A sum of squares for a Heisenberg magnet on a graph of six sites and nine bonds

Site i has spin sᵢ and spin vector Sᵢ (ħ = 1). Enclose the lowest eigenvalue E₀ of
  (a) H = S₁·S₂ + S₁·S₃ + S₁·S₄ + S₂·S₄ + S₂·S₅ + S₃·S₄ + S₃·S₅ + S₄·S₅ + S₅·S₆, with all spins 1/2
  (b) H = S₁·S₂ + S₁·S₃ + 2S₁·S₄ + S₂·S₄ + S₂·S₅ + S₃·S₄ + S₃·S₅ + S₄·S₅ + 2S₅·S₆, with all spins 1/2

Bounds are rounded outwards (lower ones down, upper ones up). Percentages come from the rounded numbers as printed.

(a) The aim is to write the energy as a constant plus squares A†A, whose means cannot be negative. Write [i j] for 4Sᵢ·Sⱼ. For spins ½, [i j]² = 3 − 2[i j] and [i j][j k] + [j k][i j] = 2[i k]. H is unchanged by the site permutation (2 3). Average the ground state over the group that this generates, and write ≃ between operators that then have equal means. Let K = 4H ≃ 2[1 2] + [1 4] + 2[2 4] + 2[2 5] + [4 5] + [5 6], and take
  A₁ = 1 − [1 5]
    A₁² = 4 − 4[1 5]
  A₂ = [1 6] + [2 6] + [3 6] + [4 6]
    A₂² = 12 − 2[1 6] + 2[1 2] + 2[1 3] + 2[1 4] − 2[2 6] + 2[2 3] + 2[2 4] − 2[3 6] + 2[3 4] − 2[4 6] ≃ 12 − 2[1 6] + 4[1 2] + 2[1 4] − 4[2 6] + 2[2 3] + 4[2 4] − 2[4 6]
  A₃ = 3 + [1 5] + [2 5] + [3 5] + [4 5] + [5 6]
    A₃² = 24 + 4[1 5] + 4[2 5] + 4[3 5] + 4[4 5] + 4[5 6] + 2[1 2] + 2[1 3] + 2[1 4] + 2[1 6] + 2[2 3] + 2[2 4] + 2[2 6] + 2[3 4] + 2[3 6] + 2[4 6] ≃ 24 + 4[1 5] + 8[2 5] + 4[4 5] + 4[5 6] + 4[1 2] + 2[1 4] + 2[1 6] + 2[2 3] + 4[2 4] + 4[2 6] + 2[4 6]
Let W = A₁² + A₂² + A₃², and compare it with the energy term by term:
operator | coefficient in W | in 4K
[1 2] | 4 + 4 = 8 | 8
[1 4] | 2 + 2 = 4 | 4
[2 4] | 4 + 4 = 8 | 8
[2 5] | 8 | 8
[4 5] | 4 | 4
[5 6] | 4 | 4
[1 5] | −4 + 4 = 0 | 0
[1 6] | −2 + 2 = 0 | 0
[2 6] | −4 + 4 = 0 | 0
[2 3] | 2 + 2 = 4 | 0
[4 6] | −2 + 2 = 0 | 0
1 | 4 + 12 + 24 = 40 | 0
So 4K ≃ W − 40 − 4[2 3]. As ⟨W⟩ ≥ 0 and each bracket is −3 or 1, 4E₀ ≥ (−40 − 4)/4 = −11.

For an upper bound, take 3a + 3b − c − d, where a = (1,2)(3,4)(5,6), b = (1,3)(2,4)(5,6), c = (1,6)(2,4)(3,5), d = (1,6)(2,5)(3,4) are products of singlets (↑↓ − ↓↑)/√2. Between two of them, Sᵢ·Sⱼ is −3/4 or 3/4 times the overlap if their bonds link i to j in an odd or even number of steps, and otherwise 0. So
  ⟨a|H|a⟩ = (3/4)(−1 − 1 − 1) = −9/4
  ⟨a|b⟩ = 1/2, ⟨a|H|b⟩ = (3/8)(−1 − 1 + 1 − 1 − 1 − 1) = −3/2
  ⟨a|c⟩ = −1/4, ⟨a|H|c⟩ = (−3/16)(−1 − 1 + 1 − 1 − 1 − 1 − 1 + 1 − 1) = 15/16
  ⟨a|d⟩ = −1/2, ⟨a|H|d⟩ = (−3/8)(−1 − 1 − 1 − 1) = 3/2
  ⟨b|H|b⟩ = (3/4)(−1 − 1 − 1) = −9/4
  ⟨b|c⟩ = −1/2, ⟨b|H|c⟩ = (−3/8)(−1 − 1 − 1 − 1) = 3/2
  ⟨b|d⟩ = −1/4, ⟨b|H|d⟩ = (−3/16)(−1 − 1 + 1 − 1 − 1 − 1 − 1 + 1 − 1) = 15/16
  ⟨c|H|c⟩ = (3/4)(−1 − 1) = −3/2
  ⟨c|d⟩ = 1/2, ⟨c|H|d⟩ = (3/8)(−1 − 1 − 1 − 1 + 1) = −9/8
  ⟨d|H|d⟩ = (3/4)(−1 − 1) = −3/2
and ⟨H⟩ = [9·(−9/4) + 18·(−3/2) − 6·(15/16) − 6·(3/2) + 9·(−9/4) − 6·(3/2) − 6·(15/16) − 3/2 + 2·(−9/8) − 3/2]/[9 + 18·(1/2) − 6·(−1/4) − 6·(−1/2) + 9 − 6·(−1/2) − 6·(−1/4) + 1 + 2·(1/2) + 1] = −34/13 ≤ −2.6153.

Hence −2.75 ≤ E₀ ≤ −2.6153, a gap of 5.2% of the trial energy's depth below the spectrum's mean (at 0). Numerically (uncertified) E₀ ≈ −2.6160, so the lower bound has over 99% of the slack.

(b) Average as before. Let K = 4H ≃ 2[1 2] + 2[1 4] + 2[2 4] + 2[2 5] + [4 5] + 2[5 6], and take
  A₁ = 3 + [1 2] + [1 4] + [2 4]
    A₁² = 18 + 6[1 2] + 6[1 4] + 6[2 4]
  A₂ = 17 + 2[2 5] + 2[3 5] + 2[4 5] + 5[5 6]
    A₂² = 400 + 60[2 5] + 60[3 5] + 60[4 5] + 120[5 6] + 8[2 3] + 8[2 4] + 20[2 6] + 8[3 4] + 20[3 6] + 20[4 6] ≃ 400 + 120[2 5] + 60[4 5] + 120[5 6] + 8[2 3] + 16[2 4] + 40[2 6] + 20[4 6]
Let W = 20A₁² + A₂²:
operator | in W | in 60K
[1 2] | 20·6 = 120 | 120
[1 4] | 20·6 = 120 | 120
[2 4] | 20·6 + 16 = 136 | 120
[2 5] | 120 | 120
[4 5] | 60 | 60
[5 6] | 120 | 120
[2 3] | 8 | 0
[2 6] | 40 | 0
[4 6] | 20 | 0
1 | 20·18 + 400 = 760 | 0
So 60K ≃ W − 760 − 16[2 4] − 8[2 3] − 40[2 6] − 20[4 6]. Thus 4E₀ ≥ (−760 − 16 − 8 − 40 − 20)/60 = −211/15 ≥ −14.0667.

For an upper bound, take the state with
  S₂ + S₃ + S₆ (spin 3/2) and S₅ coupled to spin 1 up, with scalar product −5/4 and ⟨S₂ᶻ⟩ = ⟨S₃ᶻ⟩ = ⟨S₆ᶻ⟩ = 5/12, ⟨S₅ᶻ⟩ = −1/4
  the singlet S₁·S₄ = −3/4
In a group of sites at its largest spin p, Sᵢ acts as sᵢ/p times the group's spin, and an inner bond gives sᵢsⱼ. The moments follow from a rule: if spins p and q are coupled to total spin S with Sᶻ = S, the first has the mean z component [S(S+1) + p(p+1) − q(q+1)]/(2S + 2). A bond between separate factors of the state gives ⟨Sᵢᶻ⟩⟨Sⱼᶻ⟩. This gives ⟨H⟩ = 2·(−3/4) − 5/12 − 5/12 + 2·(−5/12) = −19/6 ≤ −3.1666.

Hence −3.5167 ≤ E₀ ≤ −3.1666, a gap of 11% of the trial energy's depth below the spectrum's mean (at 0). Numerically E₀ ≈ −3.3494, so the upper bound has 52% of the slack.